Proving Temple's hypothesis for ¹A′ and ³A′ in LiH₂³⁺ (isosceles triangle with apex angle 90°, R = 1.25 bohr)

Two electrons move in the continuum around fixed nuclei: Li and H(2) are each a distance R from H(1), at an angle of 90°, where R = 1.25. In atomic units Ĥ = h₁ + h₂ + 1/r₁₂, with h = −∇²/2 − 3/r_Li − 1/r_H(1) − 1/r_H(2). Energies omit the nuclear repulsion, 1/1.25 + 3/1.25 + 3/1.768 ≈ 4.897. The point group is Cs, with Li at (0.56, 0, 0), H(1) at (−0.56, −0.56, 0) and H(2) at (−1.12, 0.56, 0). In each of the sectors ¹A′ (totally symmetric) and ³A′, the levels are E₀ ≤ E₁ ≤ …, with each multiplet counted once. How much repulsion must a bound on E₁ keep for Temple's inequality to bound E₀?

Bounds are rounded outwards (lower ones and ρ down, upper ones up). Gaps and widths come from the printed numbers, and the gaps are rounded up.

For a normalized ψ of K symmetrized correlated Gaussians, λ = ⟨Ĥ⟩ is an upper bound and r = (Ĥ − λ)ψ is the residual. If λ < ρ ≤ E₁, then (Ĥ − E₀)(Ĥ − ρ) ≥ 0, which gives Temple's E₀ ≥ λ − ‖r‖²/(ρ − λ). Even with half its kinetic energy, h is certified to stay above −11. So with T the electrons' kinetic energy and any s > 0, Ĥ + c ≥ (T + s)/2 for c = 22 + s/2. Dividing the product by Ĥ + c discounts the residual's short wavelengths, and gives the weighted bound E₀ ≥ λ − μ(ρ + c)/(ρ − λ) for a certified μ ≥ 2⟨r|(T + s)⁻¹|r⟩. Both norms are rounded up far enough to cover the rounding of λ.

The states of h below −0.95 are counted by the eigenvalues above 1 of its Birman–Schwinger kernel. Expanding that in 1518 Sturmians, with a bound on the rest, shows that eigenvalue number 15 is at most 0.96, so there are only 14: 10×a′ + 4×a″. Gaussian orbitals |i⟩ approximate those, and 10×a′ + 4×a″ more, marked °, allow for correlation. Bounds on their residuals prove h ≥ Σ eᵢ|i⟩⟨i| − 0.95(1 − P), where P projects on all 28. These are the main ones used below, with their radius about the centre of charge, their mean inverse distance from each kind of centre (which shows where they sit) and their e:

orbital | √⟨r²⟩ | ⟨1/r_Li⟩ | ⟨1/r_H(1)⟩ | ⟨1/r_H(2)⟩ | e
1a′ | 0.772 | 2.97 | 0.84 | 0.58 | −5.894
2a′ | 1.22 | 0.92 | 1.33 | 1.07 | −3.145
3a′ | 1.47 | 0.81 | 0.86 | 0.78 | −2.424
4a′ | 2.0 | 0.83 | 0.51 | 0.41 | −1.961
5a′ | 2.0 | 0.68 | 0.62 | 0.85 | −1.629
7a′ | 2.8 | 0.47 | 0.52 | 0.47 | −1.341
9a′ | 3.2 | 0.42 | 0.42 | 0.38 | −1.164
11a′° | 2.4 | 0.67 | 0.73 | 0.80 | −0.793
14a′° | 2.5 | 0.60 | 0.88 | 0.94 | −0.430

Without repulsion a configuration has its bare energy, the sum of its e. A state with an electron outside P is only known to lie above −5.894 − 0.95 = −6.844, a ceiling on every bound from these orbitals. Bazley's projection restores part of the repulsion: by Cauchy–Schwarz, 1/r₁₂ is at least the operator that is (Q r₁₂ Q)⁻¹ on a set Q of configurations and 0 elsewhere, so that replacement lowers every level. A bound is set either by an eigenvalue of the matrix inside Q or by something left outside. Q starts from the lowest two configurations. Each later step adds the lowest one outside if that holds the bound down, and otherwise the one that gains most at that step. The first few give a certificate: with their bare energies D on a diagonal and a rounded matrix M ≥ Q r₁₂ Q, completing squares in D + M⁻¹ − x leaves as many negative ones as there are eigenvalues below x. That is done with the exact M⁻¹ and shown rounded, without terms under 0.0005, and rounding M and x can leave it a little below the table's row for the same configurations. The conclusions use each table's last row, and not these short certificates. Each table also shows how far below λ the two bounds on E₀ fall with that ρ, rounded up.

¹A′ has 20·21/2 (a′⊗a′) + 8·9/2 (a″⊗a″) = 246 configurations. With K = 256 (31 s), λ = −10.0918833, ‖r‖² = 0.316, s = 5, c = 24.5 and μ = 2.25×10⁻⁶.

added to Q | its bare energy | ρ set by | ρ | ρ − λ | Temple gap | weighted gap
nothing |  | 1a′ 2a′ | −9.039 | 1.0528833 | 0.301 | 0.0000331
(1a′)² | −5.894 − 5.894 = −11.788 | 1a′ 2a′ | −9.039 | 1.0528833 | 0.301 | 0.0000331
1a′ 2a′ | −5.894 − 3.145 = −9.039 | Q's matrix | −8.322 | 1.7698833 | 0.179 | 0.0000206
1a′ 5a′ | −5.894 − 1.629 = −7.523 | 1a′ 3a′ | −8.318 | 1.7738833 | 0.179 | 0.0000206
1a′ 3a′ | −5.894 − 2.424 = −8.318 | Q's matrix | −8.305 | 1.7868833 | 0.177 | 0.0000204
1a′ 11a′° | −5.894 − 0.793 = −6.687 | Q's matrix | −8.296 | 1.7958833 | 0.176 | 0.0000204
1a′ 7a′ | −5.894 − 1.341 = −7.235 | Q's matrix | −8.288 | 1.8038833 | 0.176 | 0.0000203
all 246 |  | Q's matrix | −8.213 | 1.8788833 | 0.169 | 0.0000196

Dropping the repulsion already gives ρ > λ. For the first three, with x = −8.306:

rows of M | rows of M⁻¹, to four decimals | diagonal of D + M⁻¹ − x
0.740  −0.169  −0.062 | 1.3973  0.1762  0.0678 | −2.0847
−0.169  1.459  −0.309 | 0.1762  0.7299  0.1136 | −0.0031
−0.062  −0.309  2.082 | 0.0678  0.1136  0.4992 | 1.2822

The quadratic form is about −2.085(v₁ − 0.085v₂ − 0.033v₃)² + 1.284(v₃ + 0.093v₂)² + 0.0007v₂². Outside Q nothing is below 1a′ 3a′ at −8.318, so E₁ ≥ −8.318.

³A′ has 20·19/2 (a′⊗a′) + 8·7/2 (a″⊗a″) = 218 configurations. With K = 256 (30 s), λ = −8.336606, ‖r‖² = 0.336, s = 5, c = 24.5 and μ = 1.14×10⁻⁵.

added to Q | its bare energy | ρ set by | ρ | ρ − λ | Temple gap | weighted gap
nothing |  | 1a′ 3a′ | −8.318 | 0.018606 | 18.1 | 0.009915
1a′ 2a′ | −5.894 − 3.145 = −9.039 | 1a′ 3a′ | −8.318 | 0.018606 | 18.1 | 0.009915
1a′ 3a′ | −5.894 − 2.424 = −8.318 | 1a′ 4a′ | −7.855 | 0.481606 | 0.698 | 0.000395
1a′ 4a′ | −5.894 − 1.961 = −7.855 | Q's matrix | −7.695 | 0.641606 | 0.524 | 0.000299
1a′ 9a′ | −5.894 − 1.164 = −7.058 | Q's matrix | −7.684 | 0.652606 | 0.515 | 0.000294
1a′ 14a′° | −5.894 − 0.430 = −6.324 | Q's matrix | −7.677 | 0.659606 | 0.510 | 0.000291
3a′ 4a′ | −2.424 − 1.961 = −4.385 | Q's matrix | −7.672 | 0.664606 | 0.506 | 0.000289
all 218 |  | Q's matrix | −7.635 | 0.701606 | 0.479 | 0.000275

Dropping the repulsion already gives ρ > λ. For the first three, with x = −7.696:

rows of M | rows of M⁻¹, to four decimals | diagonal of D + M⁻¹ − x
1.580  −0.076  −0.114 | 0.6372  0.0293  0.0399 | −0.7058
−0.076  1.612  0.031 | 0.0293  0.6219  −0.0089 | −0.0001
−0.114  0.031  1.798 | 0.0399  −0.0089  0.5589 | 0.3999

The quadratic form is about −0.706(v₁ − 0.041v₂ − 0.057v₃)² + 0.402(v₃ − 0.018v₂)² + 0.0010v₂². Outside Q nothing is below 1a′ 5a′ at −7.523, so E₁ ≥ −7.696, against the table's −7.695.

Below, E₀ is enclosed by λ and the smallest gap. Separate Ritz calculations bound E₁ from above. The width of E₀'s enclosure is given relative to the ionization energy (the ion's ground energy, from a separate trial function, less this level's upper bound: −5.891 + 10.091 = 4.200 for ¹A′, −5.891 + 8.336 = 2.445 for ³A′).

sector | leading configurations of E₀ → E₁ (uncertified) | E₀ | width | E₁ | E₁ − E₀
¹A′ | (1a′)² (96%) → 1a′ 2a′ (92%) | [−10.0919029, −10.0918833] | 0.00047% | [−8.213, −8.174] | [1.878, 1.918]
³A′ | 1a′ 2a′ (98%) → 1a′ 3a′ (96%) | [−8.336881, −8.336606] | 0.011% | [−7.635, −7.624] | [0.701, 0.713]

The second Ritz value of ψ's Gaussians, −8.171 in ¹A′ and −7.595 in ³A′, is above E₁ and would be a false ρ. The lowest triplet is ³A′, as the same methods give ³A″ ≥ −7.455.